Choosing operators to bound an observable: 6 electrons in 6 orbitals of the acetaldehyde enolate with its C1–C2 bond stretched to 3.45 Å

The acetaldehyde enolate (C₂H₃O⁻, SMILES C=C[O-], with its heavy atoms numbered from the left), with its C1–C2 bond stretched from 1.35 to 3.45 Å. It lies in the xy plane. Bond lengths in Å: C2–O 1.26; C2–H6 1.14. We keep 6 electrons in 6 delocalized RHF/cc-pVDZ orbitals, named by their main parts, and freeze the other 18. Filled in the mean field: 1 = σ(C2–H6) + sp(C2), 2 = πz(C2–O), 3 = σ(C2–H6) − sp(C2). Empty: 4 = p(C1), 5 = πz*(C2–O), 6 = σ*(C2–H6).

Let a_p and b_p remove an up and a down electron from orbital p, and E_pq = a_p†a_q + b_p†b_q. Then H = Σ h_pq E_pq + ½ Σ (pq|rs) (E_pq E_rs − δ_qr E_ps) is defined by these rounded integrals, with h_pq = h_qp and (pq|rs) = (qp|rs) = (rs|pq). Any others are set to zero. That can drop small repulsion integrals. With that and the rounding, this H is only a model of the active space. Energies are in millihartree.
h11 = −2608, h22 = −2153, h33 = −2024, h44 = −893, h55 = −2085, h66 = −1783, h13 = 8, h14 = 69, h16 = −279, h25 = −180, h34 = −384, h36 = −107, h46 = 2
(11|11) = 647, (11|22) = 334, (11|33) = 434, (11|44) = 203, (11|55) = 457, (11|66) = 592, (22|22) = 593, (22|33) = 322, (22|44) = 173, (22|55) = 497, (22|66) = 362, (33|33) = 461, (33|44) = 266, (33|55) = 419, (33|66) = 427, (44|44) = 540, (44|55) = 203, (44|66) = 197, (55|55) = 557, (55|66) = 463, (66|66) = 605
(12|12) = 13, (13|13) = 71, (14|14) = 12, (15|15) = 50, (16|16) = 118, (23|23) = 8, (24|24) = 2, (25|25) = 139, (26|26) = 7, (34|34) = 68, (35|35) = 30, (36|36) = 58, (45|45) = 6, (46|46) = 10, (56|56) = 24
(11|13) = 45, (11|14) = −3, (11|16) = 51, (11|25) = 91, (11|34) = 101, (11|36) = −28, (11|46) = −29, (22|13) = −6, (22|14) = −11, (22|16) = 55, (22|25) = −110, (22|34) = 64, (22|36) = 42, (22|46) = 17, (33|13) = −46, (33|14) = −27, (33|16) = 46, (33|25) = 73, (33|34) = 84, (33|36) = 41, (33|46) = 5, (44|13) = −28, (44|14) = −3, (44|16) = 15, (44|25) = 20, (44|34) = −89, (44|36) = 13, (44|46) = 15, (55|13) = −28, (55|14) = −26, (55|16) = 97, (55|25) = 21, (55|34) = 95, (55|36) = 46, (55|46) = 9, (66|13) = 51, (66|16) = 37, (66|25) = 74, (66|34) = 101, (66|36) = −12, (66|46) = −20
(12|15) = 24, (12|23) = −5, (12|24) = −2, (12|26) = 6, (12|35) = −11, (12|45) = −5, (12|56) = 13, (13|14) = 27, (13|16) = −37, (13|25) = −13, (13|34) = −9, (13|36) = −32, (13|46) = −12, (14|16) = −22, (14|25) = −9, (14|34) = −11, (14|36) = −13, (14|46) = −4, (15|23) = −11, (15|24) = −5, (15|26) = 12, (15|35) = −24, (15|45) = −11, (15|56) = 27, (16|25) = 28, (16|34) = 15, (16|36) = 49, (16|46) = 14, (23|24) = 3, (23|35) = 15, (23|45) = 6, (24|35) = 5, (24|45) = 2, (24|56) = −2, (25|34) = 23, (25|36) = 6, (25|46) = −7, (26|45) = −2, (26|56) = 11, (34|36) = 10, (34|46) = −3, (35|45) = 12, (35|56) = −5, (36|46) = 21, (45|56) = −3

E₀ is the lowest energy of this finite-basis H for 6 electrons with total spin 0. ⟨H⟩ is linear in the moments γ_pq = ⟨E_pq⟩ and Γ(pq|rs) = ⟨E_pq E_rs⟩ − δ_qr γ_ps, the spin-free one- and two-electron reduced density matrices (RDMs). As H is real, we can take the state to be real, with γ_pq = γ_qp and Γ(pq|rs) = Γ(rs|pq) = Γ(qp|sr). Minimizing ⟨H⟩ over all values of the moments that meet a chosen set of necessary conditions is a semidefinite program, and gives a lower bound (the variational 2-RDM method, or bootstrap).

Our operators are the excitations E_pq, the triplet excitations M_pq = √6 b_p†a_q, the singlet pairs S_pq = b_q a_p + b_p a_q, the triplet pairs T_pq = √6 a_q a_p, the hole pairs S† and T†, and c_p = √2 a_p and c†. The square roots only clear fractions. Averaging a state over all directions of its spin leaves γ and Γ unchanged, so we always do so, for trial states too. Then γ and Γ determine the averages of our operators' products. Normal ordering gives
⟨E_pq†E_rs⟩ = δ_pr γ_qs + Γ(qp|rs)
⟨M_pq†M_rs⟩ = 3δ_pr γ_qs − Γ(qp|rs) − 2Γ(qs|rp)
⟨S_pq†S_rs⟩ = Γ(pr|qs) + Γ(ps|qr)
⟨T_pq†T_rs⟩ = Γ(pr|qs) − Γ(ps|qr)
For holes, add 2δ_pq w_rs + 2δ_rs w_pq − δ_ps w_rq − δ_rq w_ps to each Γ(pq|rs), where w = δ − γ.

The N-representability conditions that we impose are:
- Sum rules, two for the number of electrons and one for the total spin: Σ γ_pp = 6, Σ_r Γ(pq|rr) = 5γ_pq and Σ_r Γ(pr|rq) = −γ_pq.
- Box bounds: 0 ≤ γ_pp ≤ 2, 0 ≤ Γ(pp|qq) ≤ 4, and any other γ is within ±1 and Γ within ±2.
- ⟨A†A⟩ ≥ 0 for each single operator A above.
- The square O†O has ⟨O†O⟩ ≥ 0 for every real combination O of the operators in a chosen basis, so that their moment matrix ⟨A†B⟩ is positive semidefinite. It has a block for each type of operator, and the constant 1 counts as type E. Complete blocks give the P (S, T), Q (S†, T†) and G (E, M) conditions.

This H is small enough to diagonalize, so we do that first. To make a trial state, we take the main kets of the exact lowest state, and optimize and round their amplitudes. This trial state, which we don't normalize, gives an upper bound. In its kets, pq creates the singlet pair a_p†b_q† + a_q†b_p†, and pp creates a_p†b_p†.
ψ = 200|11 22 33⟩ − 34|11 33 55⟩ − 19|11 22 44⟩ − 15|11 22 34⟩ − 13|22 33 66⟩ + 10|11 25 33⟩ − 8|11 22 66⟩ − 8|11 25 34⟩ − 7|11 22 55⟩ + 7|13 22 66⟩ − 6|22 33 55⟩ + 5|11 34 55⟩ − 5|13 22 55⟩ − 4|11 24 35⟩ + 4|11 44 55⟩ + 4|12 33 56⟩ − 3|11 25 44⟩ + 3|22 33 46⟩ − 2|11 22 46⟩ − 2|12 33 45⟩ − 2|13 22 44⟩ + 2|14 22 33⟩ + 2|14 22 36⟩ − 2|16 22 34⟩ + 2|22 44 66⟩ + 2|33 55 66⟩ + |11 55 66⟩ − |13 55 66⟩ − |16 22 44⟩ + |22 34 66⟩ + |25 34 66⟩
Its energy is U ≈ −7747.861, and its correlation energy, counted from its first ket, is 55. The orbitals hold 1.98, 1.93, 1.95, 0.04, 0.07 and 0.02 electrons, each rounded separately. By the gap we mean U minus the lower bound, and by a gain or loss a rise or fall of the lower bound. We also solve with complete blocks beforehand, and use that bound and E₀ to judge our progress and decide when to stop.

We want to bound X = γ66 in the lowest state with this number and spin. It is the number of electrons in orbital 6, and is 0.019 in ψ. That lowest state has ⟨H⟩ ≤ U, so we add that to the conditions, and find the least and the greatest X that they allow. We start from the 111 operators that come nearest to annihilating ψ, add 7 by a greedy search for the energy's bound, and drop 34 that add little to it. That gives this basis:
Block E: all but the constant, E11, E22, E33, E42, E51, E52, E53 and E62
Block M: all but M41, M42, M43, M51, M53, M54, M61, M62, M63, M64, M65 and M66
Block S: S16, S25, S34, S44, S55, S66
Block S†: all but S12†, S23†, S26†, S44†, S45†, S46† and S56†
Block T: T14, T16, T34, T36
Block T†: T12†, T13†, T14†, T15†, T16†, T25†, T26†, T36†

We first find the interval that complete blocks allow, so that we can stop if ours gets nearly as narrow. At each step we look for single operators or groups of up to three that would rule out the solution at either end, and shortlist them by cheap estimates that use ψ. We try each candidate by solving for both ends again, and keep the one that narrows the interval most per operator. Those that we show or work through are picked afterwards: the winner, the best for each end and for the energy, and a sample that favours the better ones. We give each with the lowest eigenvalue that its block would have at each end's solution, and with what it would gain for the energy's own lower bound. The ends are rounded outwards, and their rises and falls follow from the rounded ends. Choices are made before rounding, and ties or very near ties are broken arbitrarily. Gains, losses and computed bounds follow from the rounded gaps, so a very small gain or loss shows as zero. Moments, matrix entries, weights and other diagnostics are each rounded from unrounded values, so they can disagree in the last digits, or show as zero when small. Numbers are computed in floating point unless they are called proved. Proved bounds are also rounded outwards, and the proof rounds U up. By the minimizer we mean the optimal moments, taken near their analytic centre if they aren't unique.

Step 1. Now 0.000 ≤ X ≤ 0.292, and the gap is 77.6. We try 21 candidates, and show 7.
The solution with the greatest X has Γ(24|24) = −2 (0.00 in ψ; coefficient 2 in ⟨H⟩, counting every term with this moment), γ22 = 1.78, γ44 = 0.34, Γ(22|44) = 0.37 and Γ(24|42) = −0.24. For O = M24 − 0.7 M42,
⟨O†O⟩ = [3γ44 − 2Γ(22|44) − Γ(24|42)] + 0.49[3γ22 − 2Γ(22|44) − Γ(24|42)] + 4.2Γ(24|24) = 0.52 + 2.37 − 8.40 = −5.51, against 2.8 in ψ.
add | eigenvalue at the least X | at the greatest | rise of the least X | fall of the greatest | gain for the energy
M42 | −3.5 | −3.9 | 0.000 | 0.009 | 3.9
M43 | −2.1 | −1.3 | 0.000 | 0.036 | 12.9
M61 | 0 | −0.61 | 0.000 | 0.029 | 3.0
S33 | −1.3 | −0.91 | 0.000 | 0.050 | 20.6
S44† | −3.2 | −3.2 | 0.000 | 0.056 | 20.5
T23, T24, T35 | −0.052 | −0.072 | 0.000 | 0.000 | 0.0
T24†, T35†, T45† | −0.25 | −0.19 | 0.000 | 0.004 | 0.7
We keep S44†, which puts a singlet pair into p(C1).

Step 2. Now 0.000 ≤ X ≤ 0.236, and the gap is 57.1. We try 28 candidates, and show 9.
The solution with the greatest X has Γ(25|34) = −0.44 (−0.11 in ψ; coefficient 46 in ⟨H⟩) and Γ(34|34) = −0.44 (−0.19 in ψ; coefficient 68 in ⟨H⟩). For A = E34, B = E25, C = E43 and D = E52,
⟨A†A⟩ = γ44 + Γ(34|43) = 0.20
⟨A†B⟩ = Γ(25|43) = 0.05, ⟨B†B⟩ = γ55 + Γ(25|52) = 0.21
⟨A†C⟩ = Γ(34|34) = −0.44, ⟨B†C⟩ = Γ(25|34) = −0.44, ⟨C†C⟩ = γ33 + Γ(34|43) = 1.78
⟨A†D⟩ = Γ(25|34) = −0.44, ⟨B†D⟩ = Γ(25|25) = −0.43, ⟨C†D⟩ = Γ(25|43) = 0.05, ⟨D†D⟩ = γ22 + Γ(25|52) = 1.83
So O = A + 0.9B + 0.4C + 0.4D has ⟨O†O⟩ = −0.28, against 0.22 in ψ.
add | at the least | at the greatest | rise | fall | energy
E11 | −0.013 | −0.061 | 0.000 | 0.006 | 0.5
E11, E22, E52 | −0.34 | −0.33 | 0.000 | 0.089 | 25.9
E51 | −0.075 | −0.22 | 0.000 | 0.019 | 1.1
E52 | −0.32 | −0.20 | 0.000 | 0.035 | 17.7
M43 | −0.36 | −0.26 | 0.000 | 0.005 | 2.2
M61 | 0 | −0.53 | 0.000 | 0.022 | 2.4
S12† | −0.022 | −0.026 | 0.000 | 0.000 | 0.1
T12, T56 | −0.13 | 0 | 0.000 | 0.000 | 0.0
T56† | −0.11 | −0.0053 | 0.000 | 0.000 | 0.2
We keep E52, which moves an electron from πz(C2–O) to πz*(C2–O).

Step 3. Now 0.000 ≤ X ≤ 0.201, and the gap is 39.4. We try 29 candidates, and show 7.
The solution with the greatest X has Γ(15|26) = −0.66 (−0.04 in ψ; coefficient 24 in ⟨H⟩), Γ(26|62) = −0.15 (−0.02 in ψ; coefficient 7 in ⟨H⟩), γ11 = 1.83, γ66 = 0.20 and Γ(15|51) = −0.08. For O = E26 + 0.3 E51,
⟨O†O⟩ = [γ66 + Γ(26|62)] + 0.09[γ11 + Γ(15|51)] + 0.6Γ(15|26) = 0.050 + 0.158 − 0.396 = −0.188, against 0.15 in ψ.
add | at the least | at the greatest | rise | fall | energy
E51 | −0.012 | −0.28 | 0.000 | 0.029 | 3.9
M51 | −0.0083 | −0.30 | 0.000 | 0.014 | 1.1
S11 | 0 | −0.14 | 0.000 | 0.007 | 1.8
S13 | −0.0041 | −0.14 | 0.000 | 0.006 | 0.2
S33 | −0.16 | −0.26 | 0.000 | 0.015 | 6.0
S23† | −0.0091 | −0.11 | 0.000 | 0.004 | 0.5
T34† | −0.032 | −0.00043 | 0.000 | 0.000 | 0.1
We keep E51, which moves an electron from σ(C2–H6) + sp(C2) to πz*(C2–O).

Step 4. Now 0.000 ≤ X ≤ 0.172, and the gap is 35.5. We try 24 candidates, and show 9.
The solution with the greatest X has Γ(22|66) = 0.29 (0.04 in ψ). For A = M26, B = M35 and C = M51,
⟨A†A⟩ = 3γ66 − 2Γ(22|66) − Γ(26|62) = 0.02
⟨A†B⟩ = −2Γ(23|56) − Γ(26|53) = 0.00, ⟨B†B⟩ = 3γ55 − 2Γ(33|55) − Γ(35|53) = 0.05
⟨A†C⟩ = −Γ(15|26) − 2Γ(16|25) = 0.65, ⟨B†C⟩ = −3Γ(15|35) = −0.52, ⟨C†C⟩ = 3γ11 − 2Γ(11|55) − Γ(15|51) = 5.45
So O = A − 0.6B − 0.2C has ⟨O†O⟩ = −0.13, against 0.17 in ψ.
add | at the least | at the greatest | rise | fall | energy
1 | −0.0078 | −0.052 | 0.000 | 0.003 | 0.8
E11, E22 | −0.049 | −0.19 | 0.000 | 0.040 | 7.1
E11, E33 | −0.057 | −0.18 | 0.000 | 0.024 | 5.8
E22, E33 | −0.095 | −0.14 | 0.000 | 0.020 | 6.5
M51 | −0.0065 | −0.16 | 0.000 | 0.006 | 0.7
M53 | −0.065 | −0.056 | 0.000 | 0.002 | 0.5
S11 | 0 | −0.10 | 0.000 | 0.003 | 1.3
S22 | −0.14 | −0.19 | 0.000 | 0.013 | 5.2
S33 | −0.16 | −0.30 | 0.000 | 0.016 | 6.3
We keep E11 and E22.

Step 5. Now 0.0001 ≤ X ≤ 0.1311, and the gap is 28.37. We try 23 candidates, and show 6.
The solution with the least X has Γ(44|44) = 0.010 (0.019 in ψ). For A = S44, B = S34 and C = S13,
⟨A†A⟩ = 2Γ(44|44) = 0.0199
⟨A†B⟩ = 2Γ(34|44) = 0.02530, ⟨B†B⟩ = Γ(33|44) + Γ(34|43) = 0.0324
⟨A†C⟩ = 2Γ(14|34) = 0.072, ⟨B†C⟩ = Γ(13|34) + Γ(14|33) = 0.034, ⟨C†C⟩ = Γ(11|33) + Γ(13|31) = 1.91
So O = A − 0.7B − 0.02C has ⟨O†O⟩ = −0.00081, against 0.0081 in ψ.
add | at the least | at the greatest | rise | fall | energy
E62 | −0.0010 | −0.048 | 0.0000 | 0.0016 | 0.19
M41 | −0.0018 | −0.036 | 0.0000 | 0.0011 | 0.28
S13 | −0.00068 | −0.0086 | 0.0000 | 0.0003 | 0.02
S23, S45, S56 | 0 | −0.12 | 0.0000 | 0.0019 | 0.09
S33 | −0.12 | −0.29 | 0.0003 | 0.0216 | 6.58
S23† | −0.012 | −0.00010 | 0.0000 | 0.0000 | 0.10
We keep S33, which takes a singlet pair from σ(C2–H6) − sp(C2).

Step 6. Now 0.0004 ≤ X ≤ 0.1095, and the gap is 21.79. We try 25 candidates, and show 8.
The solution with the greatest X has Γ(44|55) = 0.117 (0.01 in ψ), Γ(22|44) = 0.173 (0.07 in ψ), γ55 = 0.0988 (0.075 in ψ), γ22 = 1.891, γ44 = 0.126, Γ(22|22) = 1.866, Γ(22|55) = 0.013, Γ(44|44) = 0.04 and Γ(55|55) = 0.050. For O = E55 + 0.6 E22 − 0.4 E44 − 1.2,
⟨O†O⟩ = [γ55 + Γ(55|55)] + 0.36[γ22 + Γ(22|22)] + 0.16[γ44 + Γ(44|44)] + 1.44 + 1.2Γ(22|55) − 0.8Γ(44|55) − 2.4γ55 − 0.48Γ(22|44) − 1.44γ22 + 0.96γ44 = 2.968 (diagonal) − 3.000 (cross terms) = −0.032, against 0.039 in ψ.
add | at the least | at the greatest | rise | fall | energy
1 | −0.0069 | −0.024 | 0.0004 | 0.0108 | 3.30
M43 | −0.13 | −0.24 | 0.0003 | 0.0060 | 1.53
M43, M61, M63 | −0.13 | −0.39 | 0.0007 | 0.0144 | 4.71
M61 | −0.0020 | −0.14 | 0.0002 | 0.0046 | 1.43
M62 | −0.0028 | −0.00019 | 0.0000 | 0.0000 | 0.00
S13, S14, S22 | −0.072 | −0.13 | 0.0005 | 0.0089 | 2.91
S22 | −0.057 | −0.073 | 0.0003 | 0.0040 | 1.38
T34† | −0.017 | −0.012 | 0.0001 | 0.0002 | 0.23
We keep the constant.

Step 7. Now 0.0008 ≤ X ≤ 0.0987, and the gap is 18.49. We try 27 candidates, and show 8.
The solution with the greatest X has Γ(15|26) = −0.23 (−0.04 in ψ; coefficient 24 in ⟨H⟩) and Γ(25|25) = −0.352 (−0.328 in ψ; coefficient 139 in ⟨H⟩). For A = M25, B = M52 and C = M61,
⟨A†A⟩ = 3γ55 − 2Γ(22|55) − Γ(25|52) = 0.223
⟨A†B⟩ = −3Γ(25|25) = 1.055, ⟨B†B⟩ = 3γ22 − 2Γ(22|55) − Γ(25|52) = 5.66
⟨A†C⟩ = −2Γ(15|26) − Γ(16|25) = 0.53, ⟨B†C⟩ = −2Γ(12|56) − Γ(16|52) = 0.06, ⟨C†C⟩ = 3γ11 − 2Γ(11|66) − Γ(16|61) = 5.66
So O = A − 0.2B − 0.1C has ⟨O†O⟩ = −0.020, against 0.050 in ψ.
add | at the least | at the greatest | rise | fall | energy
E53 | −0.036 | −0.075 | 0.0004 | 0.0050 | 1.92
E62 | −0.0014 | −0.030 | 0.0000 | 0.0013 | 0.13
M61 | −0.0037 | −0.15 | 0.0003 | 0.0057 | 1.56
S22 | −0.038 | −0.032 | 0.0001 | 0.0006 | 0.30
S12†, S23†, S56† | −0.0046 | −0.059 | 0.0000 | 0.0027 | 0.61
S12†, S56† | −0.0022 | −0.038 | 0.0000 | 0.0023 | 0.60
T25 | −0.012 | −0.028 | 0.0000 | 0.0009 | 0.15
T34† | −0.015 | −0.011 | 0.0000 | 0.0005 | 0.19
We keep M61, which moves an electron from σ(C2–H6) + sp(C2) to σ*(C2–H6) and flips its spin.

Step 8. Now 0.0011 ≤ X ≤ 0.0930, and the gap is 16.93. We try 25 candidates, and show 9.
The solution with the greatest X has Γ(24|35) = −0.242 (0.00 in ψ; coefficient 10 in ⟨H⟩), Γ(24|42) = −0.067 (−0.035 in ψ; coefficient 2 in ⟨H⟩), γ33 = 1.88, γ34 = −0.19, γ44 = 0.085, Γ(24|45) = −0.010, Γ(35|53) = −0.08, Γ(35|54) = −0.02 and Γ(45|54) = −0.01. For O = E24 + 0.5 E54 + 0.2 E53,
⟨O†O⟩ = [γ44 + Γ(24|42)] + 0.25[γ44 + Γ(45|54)] + 0.04[γ33 + Γ(35|53)] + Γ(24|45) + 0.4Γ(24|35) + 0.2[γ34 + Γ(35|54)] = 0.018 + 0.019 + 0.072 − 0.010 − 0.097 − 0.042 = −0.040, against 0.060 in ψ.
add | at the least | at the greatest | rise | fall | energy
E53 | −0.036 | −0.075 | 0.0004 | 0.0059 | 1.98
M64 | −0.0014 | −0.056 | 0.0000 | 0.0006 | 0.41
S11, S22 | −0.045 | −0.11 | 0.0004 | 0.0030 | 1.73
S13 | −0.0092 | −0.011 | 0.0001 | 0.0003 | 0.15
S12† | −0.0020 | −0.011 | 0.0000 | 0.0003 | 0.12
S23† | −0.0038 | −0.012 | 0.0000 | 0.0003 | 0.06
S23†, S45† | −0.021 | −0.053 | 0.0001 | 0.0017 | 0.48
T25 | −0.011 | −0.024 | 0.0000 | 0.0009 | 0.21
T34† | −0.015 | −0.013 | 0.0000 | 0.0006 | 0.22
We keep E53, which moves an electron from σ(C2–H6) − sp(C2) to πz*(C2–O).

Step 9. Now 0.0015 ≤ X ≤ 0.0871, and the gap is 14.95. We try 25 candidates, and show 9.
The solution with the least X has Γ(23|42) = 0.17 (0.13 in ψ; coefficient 6 in ⟨H⟩) and Γ(13|22) = 0.017 (0.000 in ψ; coefficient −12 in ⟨H⟩). For A = S12†, B = S23†, C = S24† and D = S45†,
⟨A†A⟩ = 2 − γ11 − γ22 + Γ(11|22) + Γ(12|21) = 0.0027
⟨A†B⟩ = −γ13 + Γ(12|23) + Γ(13|22) = −0.0098, ⟨B†B⟩ = 2 − γ22 − γ33 + Γ(22|33) + Γ(23|32) = 0.0418
⟨A†C⟩ = −γ14 + Γ(12|24) + Γ(14|22) = −0.0095, ⟨B†C⟩ = −γ34 + Γ(22|34) + Γ(23|42) = 0.0338, ⟨C†C⟩ = 2 − γ22 − γ44 + Γ(22|44) + Γ(24|42) = 0.0365
⟨A†D⟩ = Γ(14|25) + Γ(15|24) = 0.072, ⟨B†D⟩ = Γ(24|35) + Γ(25|34) = −0.203, ⟨C†D⟩ = −γ25 + Γ(24|45) + Γ(25|44) = −0.085, ⟨D†D⟩ = 2 − γ44 − γ55 + Γ(44|55) + Γ(45|54) = 1.92
So O = A − 0.5B + 0.5C − 0.06D has ⟨O†O⟩ = −0.0031, against 0.016 in ψ.
add | at the least | at the greatest | rise | fall | energy
M41 | −0.0038 | −0.018 | 0.0001 | 0.0008 | 0.30
M43 | −0.053 | −0.068 | 0.0003 | 0.0021 | 0.52
M63 | −0.0029 | −0.065 | 0.0002 | 0.0025 | 1.20
S11 | −0.0030 | −0.067 | 0.0002 | 0.0020 | 1.21
S11, S22 | −0.042 | −0.11 | 0.0004 | 0.0033 | 1.59
S12†, S23†, S45† | −0.0032 | −0.018 | 0.0001 | 0.0004 | 0.05
S12†, S45† | −0.0019 | −0.00025 | 0.0001 | 0.0000 | 0.01
S12†, S56† | −0.0010 | −0.0071 | 0.0000 | 0.0002 | 0.08
S46† | −0.0011 | −0.021 | 0.0001 | 0.0009 | 0.27
We keep M63, which moves an electron from σ(C2–H6) − sp(C2) to σ*(C2–H6) and flips its spin.

Step 10. Now 0.0017 ≤ X ≤ 0.0846, and the gap is 13.75. We try 24 candidates, and show 10.
The solution with the greatest X has Γ(24|35) = −0.09 (0.00 in ψ; coefficient 10 in ⟨H⟩) and Γ(34|34) = −0.24 (−0.19 in ψ; coefficient 68 in ⟨H⟩). For A = M25, B = M34, C = M52 and D = M43,
⟨A†A⟩ = 3γ55 − 2Γ(22|55) − Γ(25|52) = 0.227
⟨A†B⟩ = −2Γ(23|45) − Γ(25|43) = 0.060, ⟨B†B⟩ = 3γ44 − 2Γ(33|44) − Γ(34|43) = 0.149
⟨A†C⟩ = −3Γ(25|25) = 1.074, ⟨B†C⟩ = −2Γ(24|35) − Γ(25|34) = 0.323, ⟨C†C⟩ = 3γ22 − 2Γ(22|55) − Γ(25|52) = 5.68
⟨A†D⟩ = −2Γ(24|35) − Γ(25|34) = 0.323, ⟨B†D⟩ = −3Γ(34|34) = 0.73, ⟨C†D⟩ = −2Γ(23|45) − Γ(25|43) = 0.06, ⟨D†D⟩ = 3γ33 − 2Γ(33|44) − Γ(34|43) = 5.62
So O = A + 0.7B − 0.2C − 0.15D has ⟨O†O⟩ = −0.029, against 0.031 in ψ.
add | at the least | at the greatest | rise | fall | energy
E42 | −0.010 | −0.014 | 0.0001 | 0.0010 | 0.24
M41 | −0.0038 | −0.016 | 0.0001 | 0.0010 | 0.24
M42 | −0.014 | −0.019 | 0.0001 | 0.0006 | 0.14
M43 | −0.055 | −0.071 | 0.0003 | 0.0024 | 0.54
M51 | −0.0062 | −0.018 | 0.0001 | 0.0005 | 0.12
M64 | −0.0015 | −0.026 | 0.0000 | 0.0007 | 0.19
S11 | −0.0036 | −0.063 | 0.0001 | 0.0021 | 0.84
S14 | −0.0017 | −0.0010 | 0.0000 | 0.0001 | 0.05
S12†, S23†, S56† | −0.0010 | −0.012 | 0.0000 | 0.0003 | 0.05
S12†, S45† | −0.0017 | 0 | 0.0000 | 0.0000 | 0.00
We keep M43, which moves an electron from σ(C2–H6) − sp(C2) to p(C1) and flips its spin.

Step 11. Now 0.0020 ≤ X ≤ 0.0822, and the gap is 13.21. We try 23 candidates, and show 9.
The solution with the greatest X has Γ(16|16) = −0.258 (−0.13 in ψ; coefficient 118 in ⟨H⟩), Γ(56|56) = −0.027 (0.003 in ψ; coefficient 24 in ⟨H⟩), Γ(15|15) = −0.17 (−0.06 in ψ; coefficient 50 in ⟨H⟩), Γ(11|11) = 1.93, Γ(13|13) = 0.03, Γ(33|33) = 1.88, Γ(35|35) = −0.09, Γ(36|36) = −0.22, Γ(55|55) = 0.075 and Γ(66|66) = 0.074. For O = S66 + 0.7 S55 + 0.2 S11 + 0.1 S33,
⟨O†O⟩ = 2Γ(66|66) + 0.98Γ(55|55) + 0.08Γ(11|11) + 0.02Γ(33|33) + 2.8Γ(56|56) + 0.8Γ(16|16) + 0.4Γ(36|36) + 0.56Γ(15|15) + 0.28Γ(35|35) + 0.08Γ(13|13) = 0.414 (diagonal) − 0.488 (cross terms) = −0.074, against 0.12 in ψ.
add | at the least | at the greatest | rise | fall | energy
M41 | −0.0061 | −0.018 | 0.0001 | 0.0009 | 0.29
M51, M53 | −0.019 | −0.030 | 0.0001 | 0.0010 | 0.37
M51, M53, M65 | −0.019 | −0.034 | 0.0001 | 0.0014 | 0.51
S11 | −0.0043 | −0.061 | 0.0001 | 0.0016 | 0.74
S11, S22 | −0.042 | −0.11 | 0.0004 | 0.0027 | 1.11
S46 | −0.0011 | −0.018 | 0.0000 | 0.0004 | 0.07
S12†, S23†, S56† | −0.0012 | −0.0088 | 0.0000 | 0.0001 | 0.04
T46 | −0.00020 | −0.0023 | 0.0000 | 0.0001 | 0.02
T34† | −0.023 | −0.020 | 0.0001 | 0.0008 | 0.33
We keep S11, which takes a singlet pair from σ(C2–H6) + sp(C2).

Step 12. Now 0.0021 ≤ X ≤ 0.0806, and the gap is 12.47. We try 23 candidates, and show 8.
The solution with the greatest X has Γ(15|15) = −0.150 (−0.06 in ψ; coefficient 50 in ⟨H⟩), Γ(25|25) = −0.3572 (−0.328 in ψ; coefficient 139 in ⟨H⟩), Γ(11|11) = 1.93, Γ(12|12) = 0.024, Γ(22|22) = 1.895 and Γ(55|55) = 0.0756. For O = S55 + 0.2 S22 + 0.08 S11,
⟨O†O⟩ = 2Γ(55|55) + 0.08Γ(22|22) + 0.0128Γ(11|11) + 0.8Γ(25|25) + 0.32Γ(15|15) + 0.064Γ(12|12) = 0.1512 + 0.1516 + 0.0247 − 0.2858 − 0.0480 + 0.0015 = −0.0048, against 0.026 in ψ.
add | at the least | at the greatest | rise | fall | energy
M41 | −0.0059 | −0.017 | 0.0001 | 0.0011 | 0.31
M51, M53 | −0.020 | −0.030 | 0.0002 | 0.0011 | 0.41
M53, M54 | −0.039 | −0.022 | 0.0002 | 0.0009 | 0.23
M54 | −0.010 | −0.013 | 0.0000 | 0.0003 | 0.03
S13 | −0.0058 | −0.0054 | 0.0001 | 0.0002 | 0.15
S14 | −0.0017 | −0.0022 | 0.0001 | 0.0001 | 0.04
S22 | −0.039 | −0.042 | 0.0003 | 0.0011 | 0.37
S46 | −0.0017 | −0.011 | 0.0000 | 0.0002 | 0.01
We keep S22, which takes a singlet pair from πz(C2–O).

Step 13. Now 0.0024 ≤ X ≤ 0.0795, and the gap is 12.10. We try 26 candidates, and show 7.
The solution with the least X has Γ(33|55) = 0.113 (0.133 in ψ) and Γ(25|43) = 0.033 (0.016 in ψ; coefficient 46 in ⟨H⟩). For A = S35†, B = S23† and C = S24†,
⟨A†A⟩ = 2 − γ33 − γ55 + Γ(33|55) + Γ(35|53) = 0.0148
⟨A†B⟩ = −γ25 + Γ(23|35) + Γ(25|33) = −0.0194, ⟨B†B⟩ = 2 − γ22 − γ33 + Γ(22|33) + Γ(23|32) = 0.0337
⟨A†C⟩ = Γ(23|45) + Γ(25|43) = 0.0038, ⟨B†C⟩ = −γ34 + Γ(22|34) + Γ(23|42) = 0.0209, ⟨C†C⟩ = 2 − γ22 − γ44 + Γ(22|44) + Γ(24|42) = 0.048
So O = A + 0.8B − 0.4C has ⟨O†O⟩ = −0.0034, against 0.031 in ψ.
add | at the least | at the greatest | rise | fall | energy
M51, M53 | −0.023 | −0.035 | 0.0002 | 0.0012 | 0.42
M53 | −0.011 | −0.012 | 0.0001 | 0.0002 | 0.07
M64 | −0.0018 | −0.033 | 0.0000 | 0.0005 | 0.12
S13 | −0.010 | −0.052 | 0.0002 | 0.0031 | 0.77
S36 | −0.00069 | −0.0027 | 0.0000 | 0.0000 | 0.00
S12† | −0.0021 | 0 | 0.0000 | 0.0000 | 0.00
S23† | −0.0022 | 0 | 0.0000 | 0.0000 | 0.00
We keep S13, which takes a singlet pair from σ(C2–H6) + sp(C2) and σ(C2–H6) − sp(C2).

Step 14. Now 0.0026 ≤ X ≤ 0.0764, and the gap is 11.33. We try 25 candidates, and show 9.
The solution with the greatest X has Γ(34|63) = 0.015 (0.005 in ψ; coefficient 20 in ⟨H⟩) and Γ(36|44) = 0.012 (0.002 in ψ; coefficient 26 in ⟨H⟩). For A = T34, B = T36 and C = T46,
⟨A†A⟩ = Γ(33|44) − Γ(34|43) = 0.0097
⟨A†B⟩ = Γ(33|46) − Γ(34|63) = −0.0215, ⟨B†B⟩ = Γ(33|66) − Γ(36|63) = 0.085
⟨A†C⟩ = Γ(34|46) − Γ(36|44) = −0.0115, ⟨B†C⟩ = Γ(34|66) − Γ(36|64) = −0.0228, ⟨C†C⟩ = Γ(44|66) − Γ(46|64) = 0.058
So O = A + 0.3B + 0.3C has ⟨O†O⟩ = −0.0013, against 0.0031 in ψ.
add | at the least | at the greatest | rise | fall | energy
M41 | −0.0039 | −0.011 | 0.0000 | 0.0007 | 0.16
M51, M53 | −0.022 | −0.030 | 0.0002 | 0.0008 | 0.38
M64 | −0.0017 | −0.024 | 0.0000 | 0.0005 | 0.07
S12, S24, S56 | −0.00078 | −0.016 | 0.0000 | 0.0006 | 0.06
S46 | −0.0041 | −0.015 | 0.0000 | 0.0003 | 0.02
S12†, S56† | −0.0034 | −0.016 | 0.0000 | 0.0005 | 0.06
T25 | −0.017 | −0.019 | 0.0001 | 0.0005 | 0.19
T46 | −0.00079 | −0.0026 | 0.0000 | 0.0002 | 0.01
T24† | −0.0020 | 0 | 0.0000 | 0.0000 | 0.00
We keep M41, which moves an electron from σ(C2–H6) + sp(C2) to p(C1) and flips its spin.

Step 15. Now 0.0026 ≤ X ≤ 0.0757, and the gap is 11.17. We try 24 candidates, and show 6.
The solution with the greatest X has Γ(24|53) = 0.014 (0.000 in ψ; coefficient 10 in ⟨H⟩) and Γ(23|54) = −0.012 (−0.005 in ψ; coefficient 12 in ⟨H⟩). For A = T34, B = T25 and C = T14,
⟨A†A⟩ = Γ(33|44) − Γ(34|43) = 0.009
⟨A†B⟩ = Γ(23|54) − Γ(24|53) = −0.026, ⟨B†B⟩ = Γ(22|55) − Γ(25|52) = 0.027
⟨A†C⟩ = Γ(13|44) − Γ(14|43) = 0.034, ⟨B†C⟩ = Γ(12|45) − Γ(15|42) = 0.014, ⟨C†C⟩ = Γ(11|44) − Γ(14|41) = 0.15
So O = A + 0.7B − 0.3C has ⟨O†O⟩ = −0.027, against 0.010 in ψ.
add | at the least | at the greatest | rise | fall | energy
E62 | −0.00017 | −0.0024 | 0.0000 | 0.0002 | 0.03
M42, M53, M54 | −0.032 | −0.029 | 0.0002 | 0.0009 | 0.25
T25 | −0.017 | −0.019 | 0.0001 | 0.0005 | 0.21
M51, M53 | −0.022 | −0.034 | 0.0003 | 0.0010 | 0.44
M51, M53, M54 | −0.031 | −0.035 | 0.0003 | 0.0015 | 0.55
M54 | −0.0036 | −0.014 | 0.0001 | 0.0004 | 0.07
We keep T25, which takes a triplet pair from πz(C2–O) and πz*(C2–O).

Step 16. Now 0.0027 ≤ X ≤ 0.0752, and the gap is 10.96. We try 24 candidates, and show 7.
The solution with the greatest X has Γ(36|44) = 0.012 (0.002 in ψ; coefficient 26 in ⟨H⟩) and Γ(34|63) = 0.014 (0.005 in ψ; coefficient 20 in ⟨H⟩). For A = T34, B = T36 and C = T46,
⟨A†A⟩ = Γ(33|44) − Γ(34|43) = 0.0087
⟨A†B⟩ = Γ(33|46) − Γ(34|63) = −0.0209, ⟨B†B⟩ = Γ(33|66) − Γ(36|63) = 0.086
⟨A†C⟩ = Γ(34|46) − Γ(36|44) = −0.0113, ⟨B†C⟩ = Γ(34|66) − Γ(36|64) = −0.0189, ⟨C†C⟩ = Γ(44|66) − Γ(46|64) = 0.058
So O = A + 0.3B + 0.3C has ⟨O†O⟩ = −0.0011, against 0.0031 in ψ.
add | at the least | at the greatest | rise | fall | energy
E42 | −0.0034 | −0.0032 | 0.0001 | 0.0003 | 0.15
M51, M53 | −0.020 | −0.033 | 0.0003 | 0.0008 | 0.35
M53, M54 | −0.013 | −0.019 | 0.0001 | 0.0005 | 0.12
M64 | −0.0016 | −0.027 | 0.0001 | 0.0005 | 0.10
S46 | −0.0021 | −0.016 | 0.0000 | 0.0004 | 0.02
S12†, S23† | −0.0057 | −0.0040 | 0.0001 | 0.0001 | 0.04
T46 | −0.00089 | −0.0028 | 0.0000 | 0.0002 | 0.00
We keep M51 and M53.

We have added 18 operators. We stop here, because little is left to gain in this way. A greedy search for the energy's bound, in which we allow larger groups, would have added the constant, E11, E22, E51, E52, E53, M41, M43, M51, M53, M61, M63, S11, S13, S22, S33 and S44† instead. It takes one more step, which we undo because it gains less per operator than this search's threshold for a last step, about 1.3% of the gap. For X the threshold was 0.4% of the interval's width, so the comparison isn't on equal terms.
basis | least X | greatest X | energy's gap
chosen for X | 0.003 | 0.075 | 10.61
chosen for the energy | 0.002 | 0.075 | 10.73
complete | 0.003 | 0.071 | 9.70

For a proof, we bound H + fX from below with our basis, where 1/|f| is about the multiplier of the energy condition at each end. The certificates, rounded to rational numbers and verified in exact arithmetic, prove that in every state with this number and spin:
⟨H⟩ + 1800X ≥ −7742.5, so ⟨H⟩ ≤ −7747.8 gives X ≥ 0.002.
⟨H⟩ − 340X ≥ −7773.2, so ⟨H⟩ ≤ −7747.8 gives X ≤ 0.075.
So we have proved 0.002 ≤ X ≤ 0.075 in the lowest state of this H with this number and spin. The exact state from our earlier diagonalization has X ≈ 0.020.